A waveguide of width 3 with three bulges

x | 0 | 4 | 7 | 8 | 12 | 14 | 16 | 18 | 22 | 25
ceiling | 3 | 4 | 3 | 6 | 4 | 5 | 3 | 3 | 1 | 3
floor | 0 | 0 | 0 | 0 | 0 | 0 | 0 | 0 | 0 | 0

Two hard walls run straight between these heights, and level beyond them. Bound the eigenvalues λₙ of −∇² below the continuum.

Bounds are rounded outwards (lower ones down, upper ones up), and all levels with the potential V are rounded down. Gaps and percentages come from the printed numbers.

The continuum's edge is π²/9 = 1.096623. A cross-section of width w costs at least V = π²/w², so the lowest level of −f″ + Vf is a lower bound. Trial states f(x) times the local transverse ground state instead see W = V + (π²(a² + ab + b²)/3 + (a − b)²/4)/w², where a and b are the floor's and ceiling's slopes. So every level of −f″ + Wf is an upper bound (Born–Huang).

x | w | a, b | Ww²
0 to 4 | 3 to 4 | 0, 1/4 | 49π²/48 + 1/64 = 10.09
4 to 7 | 4 to 3 | 0, −1/3 | 28π²/27 + 1/36 = 10.26
7 to 8 | 3 to 6 | 0, 3 | 4π² + 9/4 = 41.73
8 to 12 | 6 to 4 | 0, −1/2 | 13π²/12 + 1/16 = 10.75
12 to 14 | 4 to 5 | 0, 1/2 | 13π²/12 + 1/16 = 10.75
14 to 16 | 5 to 3 | 0, −1 | 4π²/3 + 1/4 = 13.41
16 to 18 | 3 | 0, 0 | π² = 9.870
18 to 22 | 3 to 1 | 0, −1/2 | 13π²/12 + 1/16 = 10.75
22 to 25 | 1 to 3 | 0, 2/3 | 31π²/27 + 1/9 = 11.44

At the energy edge − κ², the solution that decays on the left starts with f′/f = κ. By Sturm, a level lies lower exactly if f has a node or ends with f′/f < −κ. In unit steps, integrate with each step's least V at κ = 0.8, and with its largest W at κ = 0.61. The integration carries unrounded values.

to x | w there | least V | f′/f | largest W | f′/f
1 | 13/4 | 0.934 | 0.717 | 1.121 | 0.624
2 | 7/2 | 0.806 | 0.627 | 0.955 | 0.531
3 | 15/4 | 0.702 | 0.540 | 0.824 | 0.414
4 | 4 | 0.617 | 0.458 | 0.718 | 0.288
5 | 11/3 | 0.617 | 0.425 | 0.763 | 0.254
6 | 10/3 | 0.734 | 0.489 | 0.924 | 0.356
7 | 3 | 0.888 | 0.607 | 1.140 | 0.550
8 | 6 | 0.274 | 0.251 | 4.636 | 1.936
9 | 11/2 | 0.274 | 0.044 | 0.356 | 0.471
10 | 5 | 0.326 | −0.088 | 0.430 | 0.094
11 | 9/2 | 0.395 | −0.166 | 0.531 | −0.102
12 | 4 | 0.487 | −0.162 | 0.672 | −0.174
13 | 9/2 | 0.487 | −0.157 | 0.672 | −0.276
14 | 5 | 0.395 | −0.262 | 0.531 | −0.685
15 | 4 | 0.395 | −0.444 | 0.838 | −1.692
16 | 3 | 0.617 | −0.505 | 1.490 | node
17 | 3 | 1.097 | 0.046 | 1.097 | –
18 | 3 | 1.097 | 0.556 | 1.097 | –
19 | 5/2 | 1.097 | 0.744 | 1.721 | –
20 | 2 | 1.579 | 1.016 | 2.689 | –
21 | 3/2 | 2.467 | 1.391 | 4.780 | –
22 | 1 | 4.386 | 1.969 | 10.755 | –
23 | 5/3 | 3.553 | 1.766 | 11.443 | –
24 | 7/3 | 1.813 | 1.212 | 4.119 | –
25 | 3 | 1.097 | 0.869 | 2.102 | –

The first ends above −0.8 with no node, so no level is below 0.4566. The second has a node, so λ₁ ≤ 0.7246. These and finer steps give these levels, where with V only the first is a bound:

step | levels with V | with W
1 | 0.4587, 0.6591, 0.8225, 1.0265 | 0.7156, 0.9570, 1.0746
1/4 | 0.5043, 0.7187, 0.8602, 1.08759 | 0.6452, 0.9019, 0.9581
1/32 | 0.5198, 0.7397, 0.8727 | 0.6272, 0.8842, 0.9334

Cutting off a lead 1.5 widths down with a Robin wall of coefficient κ leaves a tail that costs at least its threshold minus κ². So λₙ is at least the smaller of that and the cut region's n-th level, which finite elements bound by Lehmann–Goerisch. The same functions, with tails that decay at the rate κ, give upper bounds. Binding is the edge minus the upper bound.

n | κ | lower | upper | binding/edge | gap/binding
1 | 0.7173 | 0.581881 | 0.581894 | 46.9% | 0.0025%
2 | 0.5237 | 0.82210 | 0.82222 | 25.0% | 0.044%
3 | 0.4476 | 0.896175 | 0.896177 | 18.3% | 0.0010%

Neumann cuts at x = 0 and 25 leave level 4 at or above 1.166, so exactly three levels lie below the edge. Of the binding energies of the first three, in steps of 1/32, V gives 112%, 130% and 112%, and W gives 91%, 77% and 81%.